3 to 7 fermions held together by a power-law potential in one dimension

N identical fermions move in the one-dimensional continuum at zero total momentum, with H = Σpᵢ²/2m + Σv(rᵢⱼ) over all pairs and v(r) = r³. Units are ħ = m = 1. All have the same spin. Bound the bottom E of the spectrum for N = 3, 4, 5 and 7.

Bounds are rounded outwards (lower ones down, upper ones up), with each boson energy in the summary rounded up. Gaps come from the printed numbers.

Pairs. At zero total momentum H is the sum over pairs of ap² + v with a = 2/N (Hall–Post), so an even pair is above that operator's lowest even level, and an odd pair above its lowest odd one. Here every pair is odd.
Stars. H is also half the sum, over each choice of a central particle, of the others moving independently around it in ap² + v with a = 1/(N − 1) (Lévy-Leblond). They must fill its levels by Pauli's rule. Let Fₙ be the sum of the lowest n, and F′ₙ the same for particles that must vanish at the centre, which see each odd level twice. A spin state with n particles then contributes [(N − n)Fₙ + nF′ₙ₋₁]/2.
Upper bounds come from determinants of oscillator orbitals, the lowest being exp(−r²/2s). With Q quanta, their internal kinetic energy is (Q + (1/2)(N − 1))/2s, and their potential energy is a sum of Talmi integrals Iₖ, the means of v in the densities r²ᵏ exp(−r²/2s). As v is convex in r², any tangent α + λr² lies below it, and that solvable problem bounds E from the same side (envelope theory).

N = 3. At a = 2/3 the even and odd levels are at least 0.802 and 2.705. So E ≥ 3 × 2.705 ≥ 8.115. At a = 1/2 the lowest states are at or above 0.674, 2.276 and 4.202, so E ≥ 1.5 F′₂ = 1.5 × 4.552 ≥ 6.828. The determinant has Q = 3 and ⟨H⟩ = 2/s + (27/8)I₁ − (9/4)I₂ + (15/8)I₃. At s = 0.284, I₀, I₁, … ≈ 0.24152, 0.96607, 1.9321, 3.0914, so ⟨H⟩ ≈ 7.042 + 4.710 and E ≤ 11.752. The tangent at r = 1.12 has α ≈ −0.7025 and λ ≈ 1.680, so E ≥ 3α + 4√(6λ) ≥ 10.592.

N = 4. At a = 1/2 the even and odd levels are at least 0.674 and 2.276. So E ≥ 6 × 2.276 ≥ 13.65. At a = 1/3 the lowest states are at or above 0.529, 1.784, 3.295 and 4.925, so E ≥ 2 F′₃ = 2 × 8.493 ≥ 16.98. The determinant has Q = 6 and ⟨H⟩ = 3.75/s + (475/64)I₁ − (159/16)I₂ + (465/32)I₃ − (175/16)I₄ + (315/64)I₅. At s = 0.239, I₀, I₁, … ≈ 0.1865, 0.7458, 1.492, 2.387, 3.409, 4.546, so ⟨H⟩ ≈ 15.69 + 10.48 and E ≤ 26.17. The tangent at r = 1.16 has α ≈ −0.7804 and λ ≈ 1.740, so E ≥ 6α + 7.5√(8λ) ≥ 23.29.

N = 5. At a = 2/5 the even and odd levels are at least 0.590 and 1.991. So E ≥ 10 × 1.991 ≥ 19.91. At a = 1/4 the lowest states are at or above 0.445, 1.501, 2.772, 4.144 and 5.602, so E ≥ 2.5 F′₄ = 2.5 × 11.290 ≥ 28.22. The determinant has Q = 10 and ⟨H⟩ ≈ 6/s + 200.3 s^(3/2). At s = 0.209, ⟨H⟩ ≈ 28.71 + 19.14 and E ≤ 47.85. The tangent at r = 1.19 has α ≈ −0.8426 and λ ≈ 1.785, so E ≥ 10α + 12√(10λ) ≥ 42.27.

N = 7. At a = 2/7 the even and odd levels are at least 0.482 and 1.627. So E ≥ 21 × 1.627 ≥ 34.16. At a = 1/6 the lowest states are at or above 0.349, 1.177, 2.174, 3.249, 4.392, 5.586 and 6.825, so E ≥ 3.5 F′₆ = 3.5 × 20.024 ≥ 70.08. The determinant has Q = 21 and ⟨H⟩ ≈ 12/s + 663.1 s^(3/2). At s = 0.171, ⟨H⟩ ≈ 70.18 + 46.89 and E ≤ 117.07. The tangent at r = 1.25 has α ≈ −0.9766 and λ ≈ 1.875, so E ≥ 21α + 24√(14λ) ≥ 102.45.

Summary. The first bound puts every pair in the even level. The gap is between the best lower bound and the upper one, relative to the trial state's kinetic energy.
N | no Pauli rule | parity | stars | envelope | upper bound | gap
3 | 2.406 | 8.115 | 6.828 | 10.592 | 11.752 | 16% (envelope)
4 | 4.04 | 13.65 | 16.98 | 23.29 | 26.17 | 18% (envelope)
5 | 5.90 | 19.91 | 28.22 | 42.27 | 47.85 | 19% (envelope)
7 | 10.12 | 34.16 | 70.08 | 102.45 | 117.07 | 21% (envelope)
Subtracting the energy of a Gaussian state of as many bosons proves that antisymmetry costs at least 10.592 − 2.420 = 8.172 for N = 3, 23.29 − 4.08 = 19.21 for N = 4, 42.27 − 5.94 = 36.33 for N = 5 and 102.45 − 10.19 = 92.26 for N = 7.